Extinction rate of a population with infection, pair annihilation and death by crowding

Each site of an infinite chain is empty (0) or holds a particle (1). Strings of adjacent sites change as follows:
1 → 0 at rate 1
10 → 11 and 01 → 11 at rate 1 each
11 → 00 at rate 0.5
111 → 101 at rate 0.25
Bound the gap α above the empty state: the supremum of the rates at which the mean particle number decays exponentially from every finite start.

Bounds are rounded outwards (lower ones down, upper ones up). The percentage width comes from the printed bounds.

Let [w] count the occurrences of a pattern w, with * for any site, and let a prime denote the expected rate of change. Empty sites can be eliminated, as in [10] = [1] − [11]. Then
[1]′ = [1] − 3[11] − 0.25[111]
[11]′ = 2[1] − 4.5[11] + 2[1*1] − 3.5[111]
[1*1]′ = 2[11] − 2[1*1] − 3[111] + 2[1**1] − 1.5[1*11] − 1.5[11*1] − 0.5[1111]
[111]′ = 2[11] + 2[1*1] − 8.25[111] + [1*11] + [11*1] − 3.5[1111]

Lower bounds. These equations need not close. It is enough to find a combination F, at least a multiple of the particle number, with F′ ≤ −γF in every finite configuration; then α ≥ γ.
- F = [1] has F′ = [1] − 3[11] − 0.25[111]. On the configurations 1, 11, 101, 111, 1001, 1011, 1101, 1111, −F′/F is −1.00, 0.50, −1.00, 1.08, −1.00, 0, 0, 1.38. In general −F′ + F = 3[11] + 0.25[111] ≥ 0, which does not show decay.
- F = 20[1] − 11[11] = 9[1] + 11[01] has F′ = −2[1] − 10.5[11] − 22[1*1] + 33.5[111]. On the configurations 1, 11, 101, 111, 1001, 1011, 1101, 1111, −F′/F is 0.10, 0.50, 0.65, 0.41, 0.10, 0.79, 0.79, 0.35. In general −F′ − 0.1F = 0.1[11] + 11.5[011] + 22[101] ≥ 0, so α ≥ 0.1.
- F = 50[1] − 34[11] − 11[1*1] + 15[111] = 20[1] + 15[01] + 11[001] + 4[010] has F′ = −18[1] + 11[11] − 16[1*1] + 15.75[111] − 22[1**1] + 31.5[1*11] + 31.5[11*1] − 47[1111]. On the configurations 1, 11, 101, 111, 1001, 1011, 1101, 1111, −F′/F is 0.36, 0.38, 0.58, 0.38, 0.58, 0.47, 0.47, 0.43. In general −F′ − 0.36F = 0.645[11] + 0.96[101] + 9.5[0101] + 0.595[0110] + 22[1001] + 9.5[1010] + 5.405[1111] ≥ 0, so α ≥ 0.36.

Upper bounds. Ending the process once its particles span more than 3 sites only speeds the decay. The shapes 1, 11, 101, 111 then have the generator G = [[−3,2,0,0], [2,−4.5,0,2], [2,0,−6,2], [1,2,1.25,−6.25]]. The vector f = (46, 46, 32, 34) has −Gf = (46, 47, 32, 34.5) ≤ 1.03f, so α ≤ 1.03. Widths 2, 4, 6, 9, 12 with f optimized give 1.62, 0.750, 0.542, 0.454, 0.4317 (the last in 4 s).

An F with F′ ≥ −γF likewise gives α ≤ γ. Linear programs over the patterns up to each length, verified in integers, give:
length | α ≥ | α ≤ | seconds
1 | fails (≈ −1.0) | 2.25 | 0.1
2 | 0.102 | 1.03 | 0.2
3 | 0.370 | 0.695 | 0.2
4 | 0.410 | 0.556 | 0.2
5 | 0.420 | 0.497 | 0.3
6 | 0.4221 | 0.467 | 0.6
8 | 0.4231 | 0.440 | 11

So 0.4231 ≤ α ≤ 0.4317, a width of 2.0% of the upper bound. Of the lengths tried, 2 is the first to prove exponential extinction.